Certifying the spin gap of an acyclic C₁₀H₁₂ hydrocarbon in the Hubbard model

The molecule is C₁₀H₁₂, with the SMILES C=CC(=C)C=CC(=C)C=C. Its 10 carbons, numbered in that order, have one π orbital each, and the nine bonds are 1–2–3–4, 5–6–7–8, 9–10, 3–5 and 7–9. The Hamiltonian is H = −Σ tᵢⱼhᵢⱼ + U Σ nᵢ↑nᵢ↓, where hᵢⱼ = Σσ (c†ᵢσ cⱼσ + h.c.) hops along a bond. The hopping tᵢⱼ is 0.9 on 2–3, 3–5, 6–7 and 7–9, and 1.1 on the other bonds, with U = 2.

For 10 π electrons in this finite lattice model, E(S) is the lowest energy with total spin S. Which spin lies lowest, and by how much?

Bounds are rounded outwards (lower ones down, upper ones up). Gaps and percentages come from the rounded numbers.

The Hückel levels are ±2.031, ±1.746, ±1.100, ±0.800 and ±0.516, so 10 free electrons close a shell below a gap of 1.032. Atom by atom, the frontier orbitals are (0.24, 0.11, −0.23, −0.50, 0.36, 0.36, −0.23, −0.50, 0.11, 0.24) at −0.516 and (0.24, −0.11, −0.23, 0.50, −0.36, 0.36, 0.23, −0.50, 0.11, −0.24) at 0.516. Atoms 1, 3, 6, 8 and 9 form one sublattice, against five in the other, so Lieb's theorem gives S = 0, but not the size of the gap. The table has the first four of the six possible spins.

S | multiplets | free electrons | E(S) ≤ (Lanczos vector)
0 | 19,404 | −12.39 | −8.282
1 | 29,700 | −11.35 | −7.507
2 | 12,375 | −9.75 | −6.413
3 | 1,925 | −7.55 | −5.004

The trial states suggest Δ = E(1) − E(0) ≈ 0.775, but a positive lower bound on Δ needs a lower bound on E(1) above −8.282. We minimize ⟨H⟩ over moments for which ⟨A†B⟩ is a positive semidefinite matrix, and verify the dual solution in interval arithmetic. The sector enters as ⟨A†Z⟩ = 0 for Z = Σnᵢ − 10 and the total Sᶻ − S and S⁺, which annihilate a multiplet's top state. Moments are averaged over particle–hole conjugation and the symmetry (1↔10, 2↔9, 3↔7, 4↔8, 5↔6). Rung 0 draws A and B from 1, cᵢσ, nᵢ, nᵢ↑nᵢ↓, cᵢ↑cᵢ↓ and the spins Sᵢ, and each later rung adds a family, all together with adjoints, spin-rotated images and i ↔ j.

rung | added | moments | seconds | E(0) ≥ | E(1) ≥ | Δ ≥ | Δ ≤
0 | – | 120 and 205 | 0.2 | −12.387 | −11.355 | −3.073 | 4.880
1 | nᵢ↓cᵢ↑ on the 10 atoms | 155 and 275 | 0.3 | −8.557 | −8.003 | 0.279 | 1.050
2 | Sᶻᵢcⱼ↑ + S⁻ᵢcⱼ↓ on the 9 bonds | 262 and 500 | 0.5 | −8.378 | −7.709 | 0.573 | 0.871
3 | Sᶻᵢcₖ↑ + S⁻ᵢcₖ↓ on the 10 pairs i, k two bonds apart | 461 and 908 | 2.0 | −8.320 | −7.669 | 0.613 | 0.813
4 | c†ⱼ↓cᵢ↑cᵢ↓ on the 9 bonds | 677 and 1359 | 4.5 | −8.317 | −7.645 | 0.637 | 0.810
5 | c†ᵢσ cⱼσ′ and cᵢσ cⱼσ′ on the 9 bonds | 793 and 1621 | 6.6 | −8.313 | −7.612 | 0.670 | 0.806
6 | nᵢcⱼ↑ on the 9 bonds | 1051 and 2156 | 16 | −8.299 | −7.579 | 0.703 | 0.792

Rung 1 is the first to prove Δ > 0, and the last bracket is 11% as wide as the expected gap. For the other spins, rung 1 without the condition on S⁺ gives E(S) ≥ −6.865 for all S ≥ 2. So the ground state is a singlet, and these bounds put every other spin at least 0.703 higher. The differences of each rung's two lower bounds, 0.554, 0.669, 0.651, 0.672, 0.701 and 0.720 from rung 1 on, are only estimates. At rung 6, a rotation-invariant mixture with only ⟨S²⟩ ≥ 2 has 1051 moments and gives E(1) ≥ −8.181, a loss of 0.602. Keeping Sᶻ = 1 but dropping the condition on S⁺ gives −7.580, a loss of 0.001.

Some uncertified moments at rung 6, beside the symmetry-averaged trial states', are:

moment | S = 0, optimum | S = 0, trial | S = 1, optimum | S = 1, trial
⟨Sᶻ₁⟩ | 0.000 | 0.000 | 0.068 | 0.052
⟨Sᶻ₂⟩ | 0.000 | 0.000 | 0.010 | 0.003
⟨Sᶻ₃⟩ | 0.000 | 0.000 | 0.033 | 0.026
⟨Sᶻ₄⟩ | 0.000 | 0.000 | 0.261 | 0.277
⟨Sᶻ₅⟩ | 0.000 | 0.000 | 0.128 | 0.141
⟨h₁₂⟩ | 1.720 | 1.725 | 1.588 | 1.637
⟨h₂₃⟩ | 0.659 | 0.650 | 0.793 | 0.754
⟨h₃₄⟩ | 1.592 | 1.611 | 1.132 | 1.133
⟨h₃₅⟩ | 0.706 | 0.685 | 1.032 | 1.058
⟨h₅₆⟩ | 1.608 | 1.624 | 1.123 | 1.075
electrons per orbital at −0.800 | 1.897 | 1.898 | 1.767 | 1.824
electrons per orbital at −0.516 | 1.854 | 1.872 | 1.159 | 1.108
electrons per orbital at 0.516 | 0.146 | 0.128 | 0.841 | 0.892
electrons per orbital at 0.800 | 0.103 | 0.102 | 0.233 | 0.176

For other values of U the first rungs give these lower bounds on Δ.

U | E(0) ≤ | E(1) ≤ | difference | rung 1 | rung 2 | rung 3 | rung 4 | rung 5 | rung 6
1 | −10.114 | −9.224 | 0.890 | 0.673 | 0.797 | 0.819 | 0.835 | 0.852 | 0.867
4 | −5.748 | −5.166 | 0.582 | −0.182 | 0.265 | 0.357 | 0.374 | 0.399 | 0.436
8 | −3.330 | −2.979 | 0.351 | −0.348 | 0.049 | 0.184 | 0.191 | 0.200 | 0.220
16 | −1.744 | −1.558 | 0.186 | −0.240 | −0.002 | 0.100 | 0.102 | 0.104 | 0.110